Bottom of the lowest band, from local energies, in a base-centred orthorhombic lattice with space group Cmme

A particle in the infinite continuum has H = −∇² + V, where

V = −0.6 C₁ + C₂
C₁ = cos z
C₂ = cos x sin y sin z

The coordinates are the phases bᵢ·r of the conventional cell's reciprocal basis, so ∇² = ∂x² + 1.5∂y² + 2∂z², with energies in units of ħ²b₁²/2m. Reciprocal vectors G = (h, j, l) have integer entries with h + j even, and |G|² = h² + 1.5j² + 2l². Bound the least energy E₀, which is measured from V's mean.

Bounds are rounded outwards (lower ones down, upper ones up). Percentages come from the printed numbers.

Term by term V ≥ −(0.6×1 + 1×1) = −1.6, and subdividing the cell proves V ≥ v = −1.17. To improve on E₀ ≥ −1.17, write H = (∇ + ∇S)†·(∇ + ∇S) + ε, with S real and periodic. Here ε = V + ∇²S − |∇S|² is the local energy of exp(−S). The first term is nonnegative and annihilates exp(−S), so min ε ≤ E₀ ≤ max ε (Barta).

Build S from C₁ and C₂. Each symmetrized wave C below has −∇²C = tC, so its coefficient in ∇Cᵢ·∇Cⱼ is that in CᵢCⱼ times (tᵢ + tⱼ − t)/2.

wave | t | size at most
C₁ | 2 | 1
C₂ | 4.5 | 1
C₃ = cos 2x | 4 | 1
C₄ = cos 2y | 6 | 1
C₅ = cos 2z | 8 | 1
C₆ = cos 2x cos 2y | 10 | 1
C₇ = cos x sin y sin 2z | 10.5 | 1
C₈ = cos 2x cos 2z | 12 | 1
C₉ = cos 2y cos 2z | 14 | 1
C₁₀ = cos 2x cos 2y cos 2z | 18 | 1

C₁² = 1/2 + (1/2) C₅, so |∇C₁|² = 1 − C₅
C₁C₂ = (1/2) C₇, so ∇C₁·∇C₂ = −C₇
C₂² = 1/8 + (1/8) C₃ − (1/8) C₄ − (1/8) C₅ − (1/8) C₆ − (1/8) C₈ + (1/8) C₉ + (1/8) C₁₀, so |∇C₂|² = 9/16 + (5/16) C₃ − (3/16) C₄ − (1/16) C₅ + (1/16) C₆ + (3/16) C₈ − (5/16) C₉ − (9/16) C₁₀

For S = s₁C₁ + s₂C₂, ε has mean −s₁² − 0.5625 s₂², and its terms include C₁ times −0.6 − 2 s₁ and C₂ times 1 − 4.5 s₂.

The coefficients −0.3 and 2/9 would make ∇²S cancel V. Tuned for a term-by-term estimate, S = −0.3 C₁ + 0.22 C₂ gives
ε = −0.117225 + 0.01 C₂ − 0.015125 C₃ + 0.009075 C₄ + 0.093025 C₅ − 0.003025 C₆ − 0.132 C₇ − 0.009075 C₈ + 0.015125 C₉ + 0.027225 C₁₀.
The waves add up to at most 0.3137 in size, so E₀ ≥ −0.431.

Tuned for the true minimum, S = −0.24 C₁ + 0.2 C₂ gives
ε = −0.0801 − 0.12 C₁ + 0.1 C₂ − 0.0125 C₃ + 0.0075 C₄ + 0.0601 C₅ − 0.0025 C₆ − 0.096 C₇ − 0.0075 C₈ + 0.0125 C₉ + 0.0225 C₁₀.
At (0, π/2, 3π/2), ε ≈ −0.215, and subdivision proves −0.227 ≤ ε ≤ 0.16 everywhere.

Since min ε is concave in S, it can be maximized numerically, and then proved by subdivision. The listed waves join S in order of their terms' sizes in the last ε above. The shortfall is measured from the upper end of −0.113200 ≤ E₀ ≤ −0.113199, which Ritz's method and a Schur complement give in 696 fully symmetric functions (the ground state is positive, so it has that symmetry).

waves in S | rounded coefficients of C₁, C₂ | E₀ ≥ | relative shortfall | time
C₁ and C₂ | −0.24, 0.20 | −0.227 | 101% | 48 ms
+ C₅, C₇ | −0.28, 0.22 | −0.173 | 53% | 66 ms
+ C₃, C₉, C₁₀ | −0.28, 0.22 | −0.137 | 21% | 0.5 s
+ C₄, C₆, C₈ | −0.28, 0.22 | −0.128 | 13% | 1.8 s
+ 10 more from the previous row's ε | −0.29, 0.22 | −0.1158 | 2.3% | 0.6 s
+ 20 more from the previous row's ε | −0.29, 0.22 | −0.11335 | 0.13% | 1.4 s

Add one wave to C₁ and C₂ and optimize again, for six of the eight others. C₃ with a rounded coefficient of −0.0055 gives E₀ ≥ −0.209 (removing 16% of the shortfall), C₄ with 0.0022 gives −0.218 (7.9%) and C₇ with −0.0070 gives −0.202 (22%). C₅, C₉ and C₁₀ each remove little or nothing.

Second-order perturbation theory gives −0.6²×(1/2)/2 − 1²×(1/8)/4.5 ≈ −0.11778, which is provably too low, by about 4.0% of |E₀|.